A quantum Hall bilayer at total filling 2/3 of a Landau level that is 90% n = 1 and 10% n = 0, with Yukawa repulsion

Spin-polarized electrons, half in each of two infinite planes, are confined to a Landau level that is 90% n = 1 and 10% n = 0, at total filling ν = 2/3, with no tunnelling. Lengths are in magnetic lengths ℓ, and energies in e²/ℓ. The pair potential is v(r) = exp(−0.6r)/r, with transform v̂(k) = 2π/√(k² + 0.36). The level's form factor is F = 1 − (9/20)x, with x = k². Between the layers it is v_o = v(√(r² + d²)), for separations d = 0.3, 0.8 and 2. We bound ε, the least interaction energy per particle less the uniform mean field, in this projected model.

Bounds are rounded outwards: lower ones and their terms down, and upper ones (the trial states' energies) up. Gaps and percentages come from the printed numbers.

A particle has on average aₘ ≥ 0 partners of relative angular momentum m in its own layer, and bₘ ≥ 0 in the other. The guiding centres Rⱼ have three nonnegative structure factors s = ⟨|Σⱼσⱼ exp(ik·Rⱼ)|²⟩/N, averaged over angles. In s₊, σ = 1 and the mean density's peak is removed; in s₋, σ = ±1 by layer; and in sₓ, σ flips the layer. With [f] = ∫s f exp(−x/2) dx, x = k² and Laguerre's Lₘ(x),

aₘ = 2/3 − 2(−1)ᵐ + ([Lₘ]₊ + [Lₘ]₋)/2, bₘ = 2/3 + ([Lₘ]₊ − [Lₘ]₋)/2, [Lₘ]ₓ = (−1)ᵐ(2 − bₘ).

The last relation holds because swapping a pair's labels is, by the statistics, swapping its positions. Likewise aₘ = 0 for even m. With U_± = F²(v̂ ± v̂_o)/(8π), ε = ε₀ + ([U₊]₊ + [U₋]₋)/2, where ε₀ = −½∫(U₊ + U₋) exp(−x/2) dx = −0.26566, rounded down. Since s ≥ 0, any W ≤ U has [W] ≤ [U], and any Y ≥ 0 has [Y] ≥ 0. A certificate is a W whose moment the constraints bound from below. Interval arithmetic proves each inequality for all x > 0.

d = 0.3.
W₊ = 0.053L₀ + 0.0065L₁ + 0.0475L₂ + 0.0045L₃ = 0.1115 − 0.115x + 0.061x²/2 − 0.0045x³/6 ≤ U₊
W₋ = 0.029L₀ + 0.0065L₁ + 0.0215L₂ + 0.0015L₃ = 0.0585 − 0.054x + 0.026x²/2 − 0.0015x³/6 ≤ U₋
Y = 0.001L₀ ≥ 0

x | 0.5 | 1 | 2.5 | 4 | 7.9 | 10 | 13.7
U₊ | 0.2845 | 0.1106 | 0.0037 | 0.1176 | 0.8076 | 1.314 | 2.356
W₊ | 0.0615 | 0.0263 | 0.0029 | 0.0915 | 0.7367 | 1.262 | 2.332
U₋ | 0.0393 | 0.0191 | 0.0009 | 0.0357 | 0.3281 | 0.5892 | 1.201
W₋ | 0.0347 | 0.0173 | 0.0008 | 0.0345 | 0.3200 | 0.5685 | 1.116
Y | 0.0010 | 0.0010 | 0.0010 | 0.0010 | 0.0010 | 0.0010 | 0.0010

So [W₊]₊ + [W₋]₋ − [Y]ₓ = 0.262 − 0.223ν + 0.025b₀ + 0.013a₁ + 0.026b₂ + 0.006a₃ + 0.003b₃, and ε ≥ −0.26566 + 0.05666 = −0.20900.

d = 0.8.
W₊ = 0.05085L₀ + 0.0102L₁ + 0.03915L₂ + 0.00375L₃ = 0.10395 − 0.09975x + 0.0504x²/2 − 0.00375x³/6 ≤ U₊
W₋ = 0.04665L₀ + 0.0102L₁ + 0.03515L₂ + 0.00375L₃ = 0.09575 − 0.09175x + 0.0464x²/2 − 0.00375x³/6 ≤ U₋

x | 0.5 | 1 | 2.3 | 2.6 | 4 | 8.3 | 12.7
U₊ | 0.2390 | 0.0904 | 0.0002 | 0.0053 | 0.0910 | 0.6958 | 1.623
W₊ | 0.0603 | 0.0288 | 0.0002 | 0.0040 | 0.0682 | 0.6547 | 1.621
U₋ | 0.0848 | 0.0393 | 0.0001 | 0.0031 | 0.0622 | 0.5751 | 1.453
W₋ | 0.0556 | 0.0266 | −0.0002 | 0.0030 | 0.0600 | 0.5751 | 1.392

So [W₊]₊ + [W₋]₋ = 0.2878 − 0.2079ν + 0.0042b₀ + 0.0204a₁ + 0.004b₂ + 0.0075a₃, and ε ≥ −0.26566 + 0.07460 = −0.19106.

d = 2.
W₊ = 0.0475L₀ + 0.0095L₁ + 0.038L₂ + 0.0045L₃ = 0.0995 − 0.099x + 0.0515x²/2 − 0.0045x³/6 ≤ U₊
W₋ = 0.0485L₀ + 0.0095L₁ + 0.038L₂ + 0.0045L₃ = 0.1005 − 0.099x + 0.0515x²/2 − 0.0045x³/6 ≤ U₋
Y = 0.001L₀ ≥ 0

x | 0.5 | 1 | 2.5 | 2.6 | 3.7 | 9.2 | 10.1 | 15
U₊ | 0.1873 | 0.0711 | 0.0024 | 0.0043 | 0.0558 | 0.7988 | 0.9729 | 2.110
W₊ | 0.0563 | 0.0255 | 0.0012 | 0.0030 | 0.0477 | 0.7842 | 0.9536 | 1.877
U₋ | 0.1366 | 0.0586 | 0.0022 | 0.0041 | 0.0539 | 0.7956 | 0.9699 | 2.108
W₋ | 0.0573 | 0.0265 | 0.0022 | 0.0040 | 0.0487 | 0.7852 | 0.9546 | 1.878
Y | 0.0010 | 0.0010 | 0.0010 | 0.0010 | 0.0010 | 0.0010 | 0.0010 | 0.0010

So [W₊]₊ + [W₋]₋ − [Y]ₓ = 0.286 − 0.199ν + 0.019a₁ + 0.009a₃, and ε ≥ −0.26566 + 0.07666 = −0.18900.

Upper bounds come from Hartree–Fock states. In a coherent one every electron is in the layers' even superposition, and in a staggered one each layer has its own shifted copy of the pattern. Two crystals that converged poorly are left out.

State | d = 0.3 | d = 0.8 | d = 2
coherent uniform occupation | −0.1465 | −0.1213 | −0.0998
coherent stripes | −0.1736 (period 4.7) | −0.1450 (period 4.7) | −0.1180 (period 4.7)
coherent triangular Wigner crystal | −0.1782 (of holes) | −0.1490 (of holes) | −0.1212 (of holes)
coherent triangular crystal of 2-particle bubbles | −0.1722 (of holes) | −0.1440 (of holes) | −0.1173 (of holes)
staggered stripes | −0.1614 (period 9.2) | −0.1465 (period 5) | −0.1460 (period 4.7)
staggered triangular Wigner crystal | −0.1558 | −0.1561 | −0.1562
staggered square Wigner crystal | −0.1534 | −0.1546 | −0.1552
staggered square crystal of 2-particle bubbles | −0.1589 | −0.1495 | −0.1412
coherent triangular crystal of 3-particle bubbles | – | – | −0.1089 (of holes)

Optimized lower bounds follow, first from the pair constraints up to a given m, and last with one group of them left out.

Constraints | d = 0.3 | d = 0.8 | d = 2 | Time
s ≥ 0 alone | −0.2657 | −0.2657 | −0.2657 | –
m ≤ 1 | −0.2657 | −0.2657 | −0.2657 | 0.08 s
m ≤ 3 | −0.2066 | −0.1910 | −0.1866 | 0.1 s
m ≤ 5 | −0.2052 | −0.1905 | −0.1865 | 0.2 s
m ≤ 7 | −0.2042 | −0.1894 | −0.1865 | 0.3 s
m ≤ 11 | −0.2038 | −0.1891 | −0.1850 | 0.5 s
m ≤ 15 | −0.2036 | −0.1888 | −0.1843 | 0.6 s
m ≤ 19 | −0.2036 | −0.1887 | −0.1843 | 1 s
m ≤ 19 without the statistics' zeros | −0.2062 | −0.1903 | −0.1860 | –
m ≤ 18 without aₘ ≥ 0 | −0.2041 | −0.1891 | −0.1849 | –
m ≤ 19 without bₘ ≥ 0 | −0.2172 | −0.1911 | −0.1843 | –
m ≤ 19 without sₓ ≥ 0 | −0.2037 | −0.1887 | −0.1843 | –

With gaps relative to the best trial energy:
At d = 0.3, −0.2036 ≤ ε ≤ −0.1782 (14%).
At d = 0.8, −0.1887 ≤ ε ≤ −0.1561 (21%).
At d = 2, −0.1843 ≤ ε ≤ −0.1562 (18%).

The first amplitudes at the relaxations' optima are uncertified, and 0 means under 0.0005.

m | 0 | 1 | 2 | 3 | 4 | 5 | 6 | 7
pseudopotential Vₘ in a layer | 0.292 | 0.149 | 0.168 | 0.0708 | 0.0415 | 0.0271 | 0.0188 | 0.0136
d = 0.3, Vₘ across | 0.226 | 0.132 | 0.121 | 0.0662 | 0.0402 | 0.0265 | 0.0185 | 0.0134
d = 0.3, aₘ | 0 | 0 | 0 | 0.64 | 0 | 4.46 | 0 | 0.24
d = 0.3, bₘ | 0 | 2.19 | 0 | 0.30 | 1.49 | 0 | 0 | 0
d = 0.8, Vₘ across | 0.150 | 0.0986 | 0.0784 | 0.0517 | 0.0344 | 0.0237 | 0.0169 | 0.0125
d = 0.8, aₘ | 0 | 0.08 | 0 | 0.16 | 0 | 5.04 | 0 | 1.06
d = 0.8, bₘ | 0 | 2.10 | 0 | 1.15 | 0.56 | 0 | 0 | 0
d = 2, Vₘ across | 0.0583 | 0.0434 | 0.0332 | 0.0251 | 0.0189 | 0.0143 | 0.0109 | 0.00849
d = 2, aₘ | 0 | 0.12 | 0 | 0 | 0 | 5.11 | 0 | 1.19
d = 2, bₘ | 0.21 | 1.69 | 0 | 1.11 | 0.95 | 0 | 0 | 0